³³S in Elliott's model with Majorana exchange and pairing: Casimir bounds

³³S is modelled as eight protons and nine neutrons in the sd shell, a finite basis of six oscillator orbitals, outside ¹⁶O. In MeV,
H = −0.05 Q·Q − M − 0.4 P,
where Q = Σ √(16π/5) r²Y₂ is Elliott's quadrupole operator within the shell (oscillator length 1), M sums the exchange of positions over all pairs, and P is isovector pairing, which has the eigenvalue 6 on one fully coherent L = S = 0 pair. Bound the ground-state energy E.

After allowing for any numerical error, bounds are rounded outwards (lower ones down, upper ones up). Gaps come from the printed numbers.

E is at least the sum of the terms' separate minima, which group theory bounds. Q·Q = 4C − 3L(L + 1) ≤ 4C, with the SU(3) Casimir C = λ² + μ² + λμ + 3λ + 3μ. The orbital symmetry is a Young diagram of 17 boxes, with at most four columns (for the four spin–isospin states). Its greatest C comes from giving its rows to orbitals (n_z, n_x, n_y) in an extreme order, with λ = Σ(n_z − n_x) and μ = Σ(n_x − n_y). For [4 4 4 4 1],
4·(2,0,0) + 4·(1,1,0) + 4·(1,0,1) + 4·(0,2,0) + (0,1,1) = (16, 13, 5), so (λ, μ) = (3, 8) and C = 130.
M is fixed by the diagram, as pairs in a row minus pairs in a column: 24 − 28 = −4.
The best eight of the ten diagrams are:
diagram | quanta | (λ, μ) | C | M | −0.2 C − M
[4 4 4 4 1] | (16, 13, 5) | (3, 8) | 130 | −4 | −22
[4 4 4 3 2] | 4·(2,0,0) + 4·(1,1,0) + 4·(0,2,0) + 3·(1,0,1) + 2·(0,1,1) = (15, 14, 5) | (1, 9) | 121 | −7 | −17.2
[4 4 4 3 1 1] | 4·(2,0,0) + 4·(1,1,0) + 4·(0,2,0) + 3·(1,0,1) + (0,1,1) + (0,0,2) = (15, 13, 6) | (2, 7) | 94 | −9 | −9.8
[4 4 3 3 3] | 4·(2,0,0) + 4·(1,1,0) + 3·(1,0,1) + 3·(0,2,0) + 3·(0,1,1) = (15, 13, 6) | (2, 7) | 94 | −10 | −8.8
[4 4 4 2 2 1] | 4·(2,0,0) + 4·(1,1,0) + 4·(0,2,0) + 2·(1,0,1) + 2·(0,1,1) + (0,0,2) = (14, 14, 6) | (0, 8) | 88 | −11 | −6.6
[4 4 3 3 2 1] | 4·(2,0,0) + 4·(1,1,0) + 3·(1,0,1) + 3·(0,2,0) + 2·(0,1,1) + (0,0,2) = (15, 12, 7) | (3, 5) | 73 | −13 | −1.6
[4 4 3 2 2 2] | 4·(2,0,0) + 4·(1,1,0) + 3·(1,0,1) + 2·(0,2,0) + 2·(0,1,1) + 2·(0,0,2) = (15, 10, 9) | (5, 1) | 49 | −16 | 6.2
[4 3 3 3 3 1] | 4·(2,0,0) + 3·(1,1,0) + 3·(1,0,1) + 3·(0,2,0) + 3·(0,1,1) + (0,0,2) = (14, 12, 8) | (2, 4) | 46 | −17 | 7.8

The SO(5) quasi-spin Casimir gives P = (17 − v)(13 − v)/8 + [t(t + 1) − T(T + 1)]/2, when v nucleons of isospin t are unpaired. For T ≥ 1/2, its greatest values are 24 at (v, t, T) = (1, 1/2, 1/2), 45/2 at (1, 1/2, 3/2), 20 at (1, 1/2, 5/2), 19 at (3, 3/2, 1/2) and 35/2 at (3, 1/2, 1/2). Together, E ≥ −22 − 0.4·24 = −31.6 MeV.

The density-matrix conditions DQG (⟨O†O⟩ ≥ 0 for O quadratic in the nucleon operators) and T1, T2 (⟨O†O + OO†⟩ ≥ 0 for cubic O), averaged over isospin with ⟨T²⟩ ≥ 3/4, treat the terms together. The caps Q·Q ≤ 520, M ≤ −4 and P ≤ 24 can be added to them. Gaps to the best upper bound are shares of the quadrupole energy's cap, 26 MeV, and the relaxations' means are uncertified.
method | bound | gap | ⟨Q·Q⟩ | ⟨M⟩ | ⟨P⟩ | time
separate minima | ≥ −31.60 | 16% | – | – | – | –
DQG | ≥ −38.95 | 44% | 616.41 | −2.51 | 26.58 | 90 ms
DQG, caps | ≥ −31.60 | 16% | 520.00 | −4.00 | 24.00 | 80 ms
DQG, T1, T2 | ≥ −33.76 | 24% | 574.52 | −2.86 | 19.70 | 0.8 s
DQG, T1, T2, caps | ≥ −31.48 | 15% | 520.00 | −4.00 | 23.68 | 0.7 s
Hartree–Fock | ≤ −23.56 | – | 455.55 | −4.01 | 12.00 | 0.1 s
diagonalization | ≤ −27.53 | – | 510.86 | −4.07 | 15.16 | 2 s

The DQG optimum exceeds Q·Q's cap by 96.41, M's cap by 1.49 and P's cap by 2.58. Adding one cap alone raises its bound to −34.41 for Q·Q, −35.71 for M and −38.31 for P. With T1 and T2, the optimum exceeds Q·Q's cap by 54.52 and M's cap by 1.14. In the best trial state, the terms fall short of their caps by 0.05·(520 − 510.86) ≈ 0.46 MeV (Q·Q), 1·(−4 − (−4.07)) ≈ 0.07 MeV (M) and 0.4·(24 − 15.16) ≈ 3.54 MeV (P). In all, −31.48 ≤ E ≤ −27.53 MeV, with the lower bound from the row for DQG, T1, T2 and caps, whose own certificate isn't printed. Any other diagram raises the separate minima by at least 4.8, and E is at most 4.07 above them, so the ground state has weight at least 1 − 4.07/4.8 ≥ 0.15 in [4 4 4 4 1].